Exactly solvable pieces for the spin-1 Heisenberg model on the bilayer trellis lattice, J = (3/4, 1/4, 1/4, 1)

Spins 1 sit on the infinite bilayer trellis lattice. Its 2D cell has four sites (A1 to A4), and A1(1,0) is A1 shifted by (1,0) cells. Each cell's twelve bonds form four symmetry classes:
class 1, J₁ = 3/4: A1–A1(1,0), A2–A2(1,0), A3–A3(1,0), A4–A4(1,0) (in a layer, making chains)
class 2, J₂ = 1/4: A1–A2, A1–A2(1,0), A3–A4, A3–A4(−1,0) (in a layer, making chains)
class 3, J₃ = 1/4: A1–A2(0,1), A3–A4(0,−1) (in a layer, making dimers)
class 4, J₄ = 1: A1–A4, A2–A3 (rungs, making dimers)
H = Σ J Sᵢ·Sⱼ counts each bond once, with ħ = 1. Bound the ground-state energy per site, e.

Decimal bounds are rounded outwards (lower ones down, upper ones up). Gaps and percentages come from the printed numbers.

Let cₖ be the mean of ⟨S·S⟩ over class k. The classes have 1, 1, 1/2 and 1/2 bonds per site, so e = (3/4)c₁ + (1/4)c₂ + (1/8)c₃ + (1/2)c₄. An operator inequality on a small piece, averaged over its symmetry copies, constrains c₁, c₂, c₃ and c₄ in any state. Minimizing e under such constraints gives a lower bound. A piece's sites are numbered as listed, and a sum of spins shares its letter with its quantum number.

Single bonds allow −2 ≤ c₁, c₂, c₃, c₄ ≤ 1, so e ≥ −13/4, with the optimum c = (−2, −2, −2, −2).

Stars.
(a) On the three-arm star {A1, A4, A1(1,0), A1(−1,0)}, K = S₂+S₃+S₄ and T = S₁+K give S₁·K = (1/2)T(T+1) − (1/2)K(K+1) − 1, with minimum −4 at (K, T) = (3, 2) (next −3 at (2, 1), then −2 at (1, 0)). Its bonds 1–3, 1–4 (class 1) and 1–2 (class 4) give 2c₁ + c₄ ≥ −4, which the last optimum's −6 violates.
(b) On the four-arm star {A1, A2, A4, A2(1,0), A2(0,1)}, K = S₂+S₃+S₄+S₅ and T = S₁+K give S₁·K = (1/2)T(T+1) − (1/2)K(K+1) − 1, with minimum −5 at (K, T) = (4, 3) (next −4 at (3, 2), then −3 at (2, 1)). Its bonds 1–2, 1–4 (class 2), 1–5 (class 3) and 1–3 (class 4) give 2c₂ + c₃ + c₄ ≥ −5, which the last optimum's −8 violates.
By (a) and (b), e = (3/8)(2c₁ + c₄) + (1/8)(2c₂ + c₃ + c₄) ≥ −3/2 − 5/8 = −17/8, now at c = (−1, −1, −1, −2).

Simplices.
(c) On the triangle {A1, A2, A2(1,0)}, T = S₁+S₂+S₃ gives S₁·S₂ + S₁·S₃ + S₂·S₃ = (1/2)T(T+1) − 3, with minimum −3 at T = 0 (next −2 at 1, then 0 at 2). Its bonds 2–3 (class 1) and 1–2, 1–3 (class 2) give c₁ + 2c₂ ≥ −3, which the last optimum's −3 just meets.
They gain nothing, as c = (−1, −1, −1, −2) still satisfies the one inequality kept for these pieces.

Complete multipartite pieces gain nothing, as c = (−1, −1, −1, −2) still satisfies all 5 inequalities kept for these pieces, which aren't listed here.

Pieces with weighted inner bonds.
(d) On the tailed triangle {A1, A4, A2, A1(−1,0)}, K = S₃+S₄, L = S₂+K and T = S₁+L give 2S₁·L + S₃·S₄ = T(T+1) − L(L+1) + (1/2)K(K+1) − 4, with minimum −7 at (K, L, T) = (1, 2, 1) and (2, 3, 2) (next −6 at (0, 1, 0)). Its bonds 1–4 (class 1), 1–3, 3–4 (class 2) and 1–2 (class 4), counted with their weights, give 2c₁ + 3c₂ + 2c₄ ≥ −7, which the last optimum's −9 violates.
The new optimum also rests on a piece of an earlier kind.
(e) The four-arm star {A1, A4, A1(1,0), A1(−1,0), A2(0,1)} has the levels of (b). Its bonds 1–3, 1–4 (class 1), 1–5 (class 3) and 1–2 (class 4) give 2c₁ + c₃ + c₄ ≥ −5, which the last optimum's −5 just meets.
By c₄ ≥ −2, (a), (e) and (d), e = (1/24)c₄ + (1/6)(2c₁ + c₄) + (1/8)(2c₁ + c₃ + c₄) + (1/12)(2c₁ + 3c₂ + 2c₄) ≥ −1/12 − 2/3 − 5/8 − 7/12 = −47/24, now at c = (−1, −1/3, −1, −2).

Trial states give upper bounds.
Point the spins in a plane, with A1 at 0°, A2 at 90°, A3 at 270°, A4 at 180°, and turn them by 165° and 90° per cell along the two axes. Then c₁ = cos 165°, c₂ = (1/2)cos 90° + (1/2)cos 105°, c₃ = cos 180° and c₄ = cos 180°, so e ≤ −1.3817.
Put A2 and A4 down and A1 and A3 up, reversing with each step along the first axis. Then 4 of 4, 2 of 4, 2 of 2 and 2 of 2 bonds are antiparallel, so c = (−1, 0, −1, −1) and e ≤ −11/8 = −1.375.
On each antiparallel bond of class 1 or 4, with i up and j down, now apply exp(−2iθ SˣᵢSʸⱼ), and write s = sin θ, u = cos θ. These gates commute, and a partner of spin S shortens a site's mean spin by u^(2S). Summing 2S over a site's partners gives m = 6. With g = uᵐ⁻¹, a gated bond's ⟨S·S⟩ is multiplied by gᵢgⱼ + s(gᵢ + gⱼ), and any other's by u^(2S) for each partner that its ends don't share:
  c₁ = −u¹⁰ − 2su⁵
  c₂ = 0
  c₃ = −u¹²
  c₄ = −u¹⁰ − 2su⁵
At s = 0.16, c ≈ (−1.1783, 0, −0.8559, −1.1783) and e ≤ −1.5798.

Each row keeps the pieces above it, except in the last column. Gaps run from the exact fractions above to the −1.5798 of the gated state, relative to its magnitude.
pieces added | inequalities kept for these pieces (the strongest for each left side) | e ≥ | gap | e ≥ from these and single bonds
single bonds | 8 | −3.2500 | 106% | −3.2500
stars | 28 | −2.1250 | 35% | −2.1250
simplices | 1 | −2.1250 | 35% | −2.8750
complete multipartite pieces | 5 | −2.1250 | 35% | −2.4375
pieces with weighted inner bonds | 98 | −1.9584 | 24% | −2.1705
The last column also rests on:
  2c₁ + 2c₂ ≥ −6, from equal weights on the square {A1, A2, A1(−1,0), A2(1,0)} (opposite corners first)
  2c₃ + 2c₄ ≥ −6, from equal weights on the square {A1, A3(0,1), A4, A2(0,1)} (opposite corners first)
  2c₁ + 2c₄ ≥ −6, from equal weights on the square {A1, A4(1,0), A4, A1(1,0)} (opposite corners first)
  2c₁ + 2c₃ ≥ −6, from equal weights on the square {A1, A2(1,1), A1(1,0), A2(0,1)} (opposite corners first)
  c₁ − 2c₂ ≥ −2, from weights 1 (2–3) and −1 (1–2, 1–3) on the triangle {A1, A2, A2(1,0)}
  4c₁ + 3c₂ + 2c₄ ≥ −9, from weights 2 (1–2, 1–3, 1–4, 1–5) and 1 (4–5) on the 5-site piece {A1, A4, A1(1,0), A2, A1(−1,0)}
  3c₁ + 2c₂ + c₃ + c₄ ≥ −7, from weights 1 (1–2, 1–3, 1–4, 1–5, 1–6, 1–7, 6–7) on the 7-site piece {A1, A4, A1(1,0), A1(−1,0), A2(0,1), A2, A2(1,0)}
  for simplices, e = (5/8)c₁ + (1/8)c₃ + (1/2)c₄ + (1/8)(c₁ + 2c₂) ≥ −5/4 − 1/4 − 1 − 3/8 = −23/8
  for complete multipartite pieces, e = (1/8)(2c₁ + 2c₂) + (1/32)(2c₃ + 2c₄) + (7/32)(2c₁ + 2c₄) + (1/32)(2c₁ + 2c₃) ≥ −3/4 − 3/16 − 21/16 − 3/16 = −39/16
  for pieces with weighted inner bonds, e = (21/88)c₄ + (9/88)(c₁ − 2c₂) + (3/44)(4c₁ + 3c₂ + 2c₄) + (1/8)(3c₁ + 2c₂ + c₃ + c₄) ≥ −21/44 − 9/44 − 27/44 − 7/8 = −191/88
Of the inequalities kept in all rows together, 120 aren't printed above, as no bound in the table needs them.

So −1.9584 ≤ e ≤ −1.5798. The gated state leaves slack 0.8217 in c₄ ≥ −2, 0.4651 in (a), 0.6092 in (e) and 2.2868 in (d). Multiplied by 1/24, 1/6, 1/8 and 1/12, that is 9%, 20%, 20% and 50% of the gap of 0.3786 (99% in all, owing to rounding). With e ≤ −1.5798, single bonds and the lettered inequalities force c₁ ≤ −0.273; c₂ ≥ −1.130; c₄ ≤ 0.454.

Varying J₁ alone also uses:
  2c₁ ≥ −3, from equal weights on the two-arm star {A1, A1(1,0), A1(−1,0)}
  c₃ + c₄ ≥ −3, from equal weights on the two-arm star {A1, A4, A2(0,1)}
  c₁ + 4c₂ + 2c₄ ≥ −7, from weights 2 (1–2, 1–3, 1–4) and 1 (3–4) on the tailed triangle {A1, A4, A2, A2(1,0)}
  4c₁ + 3c₂ + 2c₄ ≥ −9, as above
  3c₁ + 2c₂ + c₄ ≥ −6, from weights 1 (1–2, 1–3, 1–4, 1–5, 1–6, 5–6) on the 6-site piece {A1, A4, A1(1,0), A1(−1,0), A2, A2(1,0)}
The bound is then a broken line:
J₁ | optimal c | e ≥
0 to 1/16 | (1, −1, −1, −2) | −11/8 + J₁
1/16 to 1/6 | (−3/5, −3/5, −1, −2) | −51/40 − (3/5)J₁
1/6 to 1 | (−1, −1/3, −1, −2) | −29/24 − J₁
1 to 9/8 | (−4/3, −1/3, −1, −4/3) | −7/8 − (4/3)J₁
9/8 to 2 | (−3/2, −1/4, −1, −1) | −11/16 − (3/2)J₁